7 repelling beads joined by 9 springs

Classical beads a to g move in a plane. Each of the springs ab, ae, bc, bd, be, cd, cf, cg, de has the energy r²/2, and each of the 21 pairs of beads adds −ln r, r being their distance. Springs can cross. Enclose the lowest energy E₀.

Bounds are rounded outwards (lower ones down, upper ones up), the best c down, and energies in other dimensions up. Unless stated otherwise, gaps come from the printed bounds, and shares of the gap are rounded so that they add up.

For any w > 0, −ln r ≥ m(w) − wr²/2 with m = (1 + ln w)/2, and equality at w = 1/r². Giving each pair a weight w leaves Σ m(w) plus a quadratic form in the positions, with the matrix Ω = L − L(w), where L is the springs' graph Laplacian and L(w) that of the weights. So Ω ⪰ 0 proves E₀ ≥ Σ m(w).

Equal weights. The degrees are 2, 4, 4, 3, 3, 1, 1, and det(λ − L) = λ(λ − 1)(λ⁵ − 17λ⁴ + 108λ³ − 312λ² + 389λ − 147). Its lowest nonzero root, 0.64256, must cover the eigenvalue 7w of L(w), so w = 0.09179 (rounded down) and E₀ ≥ −14.58.

Paths. There are 9, 8, 4 pairs at graph distances D = 1, 2, 3. Try w = c/D². By Cauchy–Schwarz a pair's r² is at most D times the sum of r² along a shortest path, so it loads each spring there by c/D, shared equally among such paths. The loads, divided by c, are
bc: 1 + (7/2)/2 + 3/3 = 3.75
cf cg: 1 + 3/2 + 2/3 = 3.1667
cd: 1 + (5/2)/2 + 1/3 = 2.5833
ab: 1 + (3/2)/2 + 2/3 = 2.4167
de: 1 + 1/2 + 1/3 = 1.8333
be: 1 + (1/2)/2 + 1/3 = 1.5833
ae bd: 1 + (1/2)/2 = 1.25
Loads up to 1 keep Ω ⪰ 0, so c ≈ 0.2667. The unrounded c gives m ≈ −0.1609, −0.8540, −1.2595 and E₀ ≥ −13.32. Testing Ω directly allows c = 0.3653, for −10.02.

Free weights. E is convex in the Gram matrix of the beads, so its minimum in 6 dimensions is easy to find, and its unrounded distances give the best w, here rounded down.
pairs | D | r | w | m | r in 2D
ab | 1 | 1.583 | 0.399 | 0.04060 | 1.59
ae | 1 | 1.072 | 0.87 | 0.43037 | 1.07
bc | 1 | 2.101 | 0.226 | −0.24361 | 2.11
bd | 1 | 0.945 | 1.11 | 0.55218 | 0.94
be | 1 | 1.050 | 0.907 | 0.45119 | 1.05
cd | 1 | 1.580 | 0.4 | 0.04185 | 1.58
cf cg | 1 | 1.775 | 0.317 | −0.07443 | 1.77–1.78
de | 1 | 1.461 | 0.468 | 0.12036 | 1.46
ac | 2 | 3.684 | 0.0736 | −0.80456 | 3.69
ad | 2 | 2.358 | 0.179 | −0.36018 | 2.36
bf bg | 2 | 3.657 | 0.0747 | −0.79714 | 3.55–3.78
ce | 2 | 2.974 | 0.113 | −0.59018 | 2.98
df dg | 2 | 3.150 | 0.1 | −0.65129 | 3.01–3.28
fg | 2 | 2.180 | 0.21 | −0.28032 | 2.17
af ag | 3 | 5.185 | 0.0371 | −1.14707 | 5.06–5.34
ef eg | 3 | 4.507 | 0.0492 | −1.00593 | 4.47–4.55
Ω has the diagonal 0.404, 1.209, 2.553, 0.643, 0.544, 0.212, 0.212, and exact elimination finds only the positive pivots 0.404, 0.315, 1.14, 0.09, 0.002, 0.001. So E₀ ≥ −7.995. Weights of 14 digits (<0.01 s) give −7.9698, and with the best of 150 descents in 2D,
−7.9698 ≤ E₀ ≤ −7.9625.

Relative to the spring energy, which the virial theorem fixes at 10.5, the gap is 63% with equal weights, 51% with paths, 20% with the best c and 0.070% with free weights. The relaxed optimum spans 3 dimensions (numerically), with Σx² = 24.8, 2.38, 0.650 along its principal axes. The trial has Σx² = 24.9, 2.96. Of the gap, from unrounded values, 0.6% is the quadratic form Ω, and the tangents lose 99.4%, led by the rows of df (49.1%), bf (25.5%) and af (20.4%). The best energies found in 1D (−7.0913) and in 3D (−7.9697) obey the same bound.